Cutting an acyclic C₁₃H₁₅ cation into fragments: lower bounds in the Hubbard model

The neutral parent is C₁₃H₁₅, with the SMILES [CH2]C([CH2])=CC(C=C([CH2])C=C)=CC=C. Its 13 carbons, numbered in that order, have one π orbital each, and the 12 bonds are 1–2–3, 4–5–6–7–8, 9–10, 11–12–13, 2–4, 5–11 and 7–9. The Hamiltonian is H = −t Σ hᵢⱼ + U Σ nᵢ↑nᵢ↓, where hᵢⱼ = Σσ (c†ᵢσ cⱼσ + h.c.) hops along a bond. Here t = 1 and U = 8, so energies are in units of t.

We bound E₀, the lowest energy of this finite lattice model with 12 π electrons, using interacting pieces of at most five atoms.

Bounds are rounded outwards (lower ones down, upper ones up, after a tiny safety margin that can shift even round values). Gaps and percentages come from the printed numbers.

From above, the best determinant found, with Sᶻ = 1, gives −3.984 and a matrix-product state of bond dimension 200 gives E₀ ≤ −5.473, with a hopping energy of −8.39. For a lower bound, put xᵢ = nᵢ − 1 and qᵢ = xᵢ²/2. Since Σxᵢ = −1, the on-site terms equal 8Σqᵢ − 4, and any multiple μ(Σxᵢ + 1) can be subtracted. If H is cut into pieces, E₀ is at least the sum of their lowest eigenvalues, each taken over all electron numbers N and spins S (Anderson's bound).

Start with the bonds. Each term is shared equally among those of the 12 pieces that contain it. Here μ = −3.6, which leaves a constant of −0.4. Like pieces share a row.

piece | how many | N, S | energy ≥
−h₁₂ + 8q₁ + (8/3)q₂ + 3.6x₁ + 1.2x₂ | 3 | 2, 0 | −0.775
−h₂₄ + (8/3)q₂ + 4q₄ + 1.2x₂ + 1.8x₄ | 6 | 2, 0 | −0.953
−h₉,₁₀ + 4q₉ + 8q₁₀ + 1.8x₉ + 3.6x₁₀ | 2 | 1, 1/2 | −0.705
−h₁₁,₁₂ + 4(q₁₁ + q₁₂) + 1.8(x₁₁ + x₁₂) | 1 | 2, 0 | −0.829

So E₀ ≥ −0.4 − 3×0.775 − 6×0.953 − 2×0.705 − 0.829 = −10.682. The pieces' ground states disagree: ⟨q₁₂⟩ is 0.073 in {11, 12} but 0.275 in {12, 13} (the symmetry-averaged trial state has 0.058). Moving a little of a term to the piece where it contributes the higher energy raises the sum.

The next table tunes the shares, then adds a free-electron piece that spans the whole graph (its minimum is −Σ|one-electron levels|), and then lets overlapping pieces trade terms Sᵢ·Sⱼ, xᵢxⱼ and longer hops that cancel in the sum. Each entry has its own tuned μ. A piece that lies inside a larger one is dropped.

pieces | how many | atoms in each | equal | tuned | free piece | trades | gap/hopping energy | seconds
bonds | 12 | 2 | −10.619 | −10.563 | −9.873 | −9.873 | 52% | 2.6
stars (an atom and its neighbours) | 8 | 3–4 | −7.029 | −6.140 | −6.140 | −6.130 | 7.8% | 6.2
connected triples | 14 | 3 | −7.645 | −7.087 | −7.087 | −7.078 | 19% | 6.7
connected sets of four | 16 | 4 | −7.428 | −6.090 | −6.090 | −6.017 | 6.5% | 16
bonds with all their neighbours | 7 | 4–5 | −6.794 | −5.863 | −5.863 | −5.815 | 4.1% | 16

For the bonds with all their neighbours, the three steps remove 70%, 0% and 4% of the equal shares' gap.

Here is a whole certificate on the bonds with all their neighbours, with the shares from the column “tuned” rounded. Here μ = −2.62, which leaves a constant of −1.38. A piece's slack is its mean in the trial state less its bound.

piece | copies | N, S | energy ≥ | slack
−(h₁₂ + h₂₃ + h₂₄) − 0.26h₄₅ + 8(q₁ + q₂ + q₃) + 5.34q₄ + 0.75q₅ + 2.62(x₁ + x₂ + x₃) + 1.8x₄ + 0.27x₅ | 1 | 5, 1/2 | −1.105 | 0.049
0.01(q₄ + q₅) | 1 | 2, 0 or 2, 1 | −0.001 | 0.003
−0.52h₄₅ − 0.75h₅₆ − 0.51h₅,₁₁ − 0.25h₆₇ + 1.83q₄ + 4.66q₅ + 3.96q₆ + 0.72q₇ + 1.78q₁₁ + 0.58x₄ + 1.47x₅ + 1.32x₆ + 0.21x₇ + 0.51x₁₁ | 1 | 4, 0 | −0.867 | 0.156
−0.22h₄₅ − 0.25h₅₆ − 0.27h₅,₁₁ − 0.07h₁₁,₁₂ + 0.82q₄ + 1.94q₅ + q₆ + 1.36q₁₁ + 0.25q₁₂ + 0.24x₄ + 0.61x₅ + 0.33x₆ + 0.4x₁₁ + 0.09x₁₂ | 1 | 5, 1/2 | −0.332 | 0.065
0.01(q₆ + q₇ + q₈) | 1 | 3, 1/2 or 3, 3/2 | −0.001 | 0.003
−0.22h₅,₁₁ − 0.93h₁₁,₁₂ − h₁₂,₁₃ + 0.64q₅ + 4.86q₁₁ + 7.75q₁₂ + 8q₁₃ + 0.27x₅ + 1.71x₁₁ + 2.53x₁₂ + 2.62x₁₃ | 1 | 4, 0 | −0.832 | 0.069
−0.75h₆₇ − (h₇₈ + h₇₉ + h₉,₁₀) + 3.03q₆ + 7.27q₇ + 7.99q₈ + 8(q₉ + q₁₀) + 0.97x₆ + 2.41x₇ + 2.62(x₈ + x₉ + x₁₀) | 1 | 4, 0 | −1.359 | 0.057

So E₀ ≥ −1.38 − 1.105 − 0.001 − 0.867 − 0.332 − 0.001 − 0.832 − 1.359 = −5.877. The slacks add up to 0.402, which is this certificate's gap up to rounding, and 39% of that lies in the piece on {4, 5, 6, 7, 11}. The best entry in the table of all the cuts gives −5.815 ≤ E₀ ≤ −5.473.